When does the tail 1/r⁴ + 1/r¹² outside a hard core first bind in two dimensions, |m| = 1? Pointwise and averaged bounds

Take H = −∇² − g v(r) (ħ = 1, mass ½) in the continuum in two dimensions, with v(r) = 1/r⁴ + 1/r¹² outside a hard core at r = 1, where the wavefunction vanishes. Bound states with |m| = 1 appear at g = g₁, g₂, …. Write the radial function at zero energy as f/r, and bound g₁ by iterating from f₀ = 1 − 1/r. Compare the start 1 − 1/r⁴, and the case of |m| = 2.

Bounds are rounded outwards (lower ones down, upper ones up), and Temple's parameter ρ is rounded down. Errors and gaps come from the printed numbers.

Let h = Gf be the bounded solution of −h″ + h′/r = v f with h(1) = 0. G has a positive kernel and eigenvalues 1/gⱼ, so g₁ lies between the extremes of f/Gf for any positive f (Collatz–Wielandt). Put fₙ₊₁ = Gfₙ.

v f₀ = 1/r⁴ − 1/r⁵ + 1/r¹² − 1/r¹³
f₁ = 128/2145 − 1/(8r²) + 1/(15r³) − 1/(120r¹⁰) + 1/(143r¹¹)
f₀/f₁ has an interior minimum just above 13.59 at r ≈ 2.1, and has its maximum, from the slopes, 1/(11/195) = 195/11 ≈ 17.727 at r = 1. Then f₂, f₃ and f₄ are found in the same way, but not written out.

G is symmetric, so aᵢ₊ⱼ = ∫₁^∞ v fᵢ fⱼ dr/r depends only on i + j, and each aₖ/aₖ₊₁ is a Rayleigh quotient above g₁.
a₀ = 1/4 − 2/5 + 1/6 + 1/12 − 2/13 + 1/14 = 8/455 ≈ 0.01758242
a₁ = 134543/107747640 ≈ 0.001248686, a₀/a₁ = 1894464/134543 ≈ 14.08073
a₂ ≈ 0.00008882488, a₁/a₂ ≈ 14.05784
a₃ ≈ 6.320622×10⁻⁶, a₂/a₃ ≈ 14.05319
a₄ ≈ 4.497996×10⁻⁷, a₃/a₄ ≈ 14.05208

Temple's inequality needs a number ρ ≤ g₂. Here Tr G = ∫₁^∞ r v (1 − 1/r²) dr/2 = 2/15 ≈ 0.13333, so g₁ ≤ a₁/a₂ ≤ 14.06 gives g₂ ≥ 1/(2/15 − 1/14.06) ≥ 16. Likewise Tr G² = 53/9240 ≈ 0.0057359 gives g₂ ≥ 38.4. With ρ = 38.4, g₁ ≥ (ρaₖ₊₁ − aₖ)/(ρaₖ₊₂ − aₖ₊₁) if the numerator is positive, and k = 0 gives about 0.0303671/0.00216219. The row for fₙ gives the extremes of fₙ₋₁/fₙ, and then Temple's lower and Rayleigh's upper bound from the unrounded moments up to a₂ₙ, each pair with its relative gap.

iterate | least ratio | greatest | gap/g₁ | Temple | Rayleigh | gap/g₁
f₁ | 13.59 | 17.8 | 30% | 14.0446 | 14.0579 | 0.095%
f₂ | 13.93 | 14.49 | 4.0% | 14.05144 | 14.05209 | 0.0046%
f₃ | 14.010 | 14.144 | 0.95% | 14.051661 | 14.051710 | 0.00035%
f₄ | 14.033 | 14.076 | 0.31% | 14.0516727 | 14.0516771 | 0.000031%

A validated node count gives 14.05167380 < g₁ < 14.05167381, and g₂ ≈ 45.48. Measured from the middle of that interval, the last step divided the least ratio's error by 2.2 and Rayleigh's by 11.

Starting instead from f₀ = 1 − 1/r⁴:
v f₀ = 1/r⁴ − 1/r⁸ + 1/r¹² − 1/r¹⁶
f₁ = 121/1120 − 1/(8r²) + 1/(48r⁶) − 1/(120r¹⁰) + 1/(224r¹⁴)
f₀/f₁ has its minimum 1/(121/1120) = 1120/121 ≈ 9.2562 at r = ∞, and has its maximum, from the slopes, 4/(7/48) = 192/7 ≈ 27.429 at r = 1. Indeed f₀ − (1120/121)f₁ = z²(1 − z²)(420 + 57z² − 13z⁴ − 13z⁶ + 15z⁸ + 15z¹⁰)/363 ≥ 0, with z = 1/r.
v f₁ = 121/(1120r⁴) − 1/(8r⁶) + 1/(48r¹⁰) + 121/(1120r¹²) − 2/(15r¹⁴) + 17/(672r¹⁸) − 1/(120r²²) + 1/(224r²⁶)
f₂ = 6046609/691891200 − 121/(8960r²) + 1/(192r⁴) − 1/(3840r⁸) − 121/(134400r¹⁰) + 1/(1260r¹²) − 17/(193536r¹⁶) + 1/(52800r²⁰) − 1/(139776r²⁴)
f₁/f₂ has its minimum (121/1120)/(6046609/691891200) = 74748960/6046609 ≈ 12.362 at r = ∞, and has its maximum, from the slopes, (7/48)/(9661/1081080) = 315315/19322 ≈ 16.319 at r = 1.
a₀ = 1/4 − 1/4 + 1/6 − 1/8 + 1/20 = 11/120 ≈ 0.09166667
a₁ = 423497/69189120 ≈ 0.006120861, a₀/a₁ = 6342336/423497 ≈ 14.97611
a₂ ≈ 0.0004274032, a₁/a₂ ≈ 14.32105
So a₁/a₂ gives g₁ ≤ 14.33, an error of 2.0% instead of 0.044%, and f₁/f₂ lies between 12.3 and 16.4, a gap of 29% instead of 4.0%.

For |m| = 2, the radial function is f/r², −h″ + 3h′/r = v f with h(1) = 0, and aᵢ₊ⱼ = ∫₁^∞ v fᵢ fⱼ dr/r³. From f₀ = 1 − 1/r:
v f₀ = 1/r⁴ − 1/r⁵ + 1/r¹² − 1/r¹³
f₁ = 17/462 − 1/(12r²) + 1/(21r³) − 1/(140r¹⁰) + 1/(165r¹¹)
f₀/f₁ has an interior minimum just above 22.6 at r ≈ 2.5, and has its maximum, from the slopes, 1/(1/35) = 35 at r = 1. Then f₂ is found in the same way, but not written out.
a₀ = 1/6 − 2/7 + 1/8 + 1/14 − 2/15 + 1/16 = 11/1680 ≈ 0.006547619
a₁ = 307859/1169532000 ≈ 0.0002632326, a₀/a₁ = 7657650/307859 ≈ 24.87389
a₂ ≈ 0.000010649521, a₁/a₂ ≈ 24.71779
a₃ ≈ 4.3171998×10⁻⁷, a₂/a₃ ≈ 24.66766
a₄ ≈ 1.7513861×10⁻⁸, a₃/a₄ ≈ 24.65019
Tr G² = 283/141120 ≈ 0.0020054 and g₁ ≤ a₁/a₂ ≤ 24.72 allow ρ = 52. Temple's quotient at f₂ is about 0.00001179992/(4.790008×10⁻⁷), so the moments give 24.6344 ≤ g₁ ≤ 24.651, while f₁/f₂ lies between 23.6 and 26.4. These gaps are 0.067% and 11% of the node count's g₁ ≈ 24.64.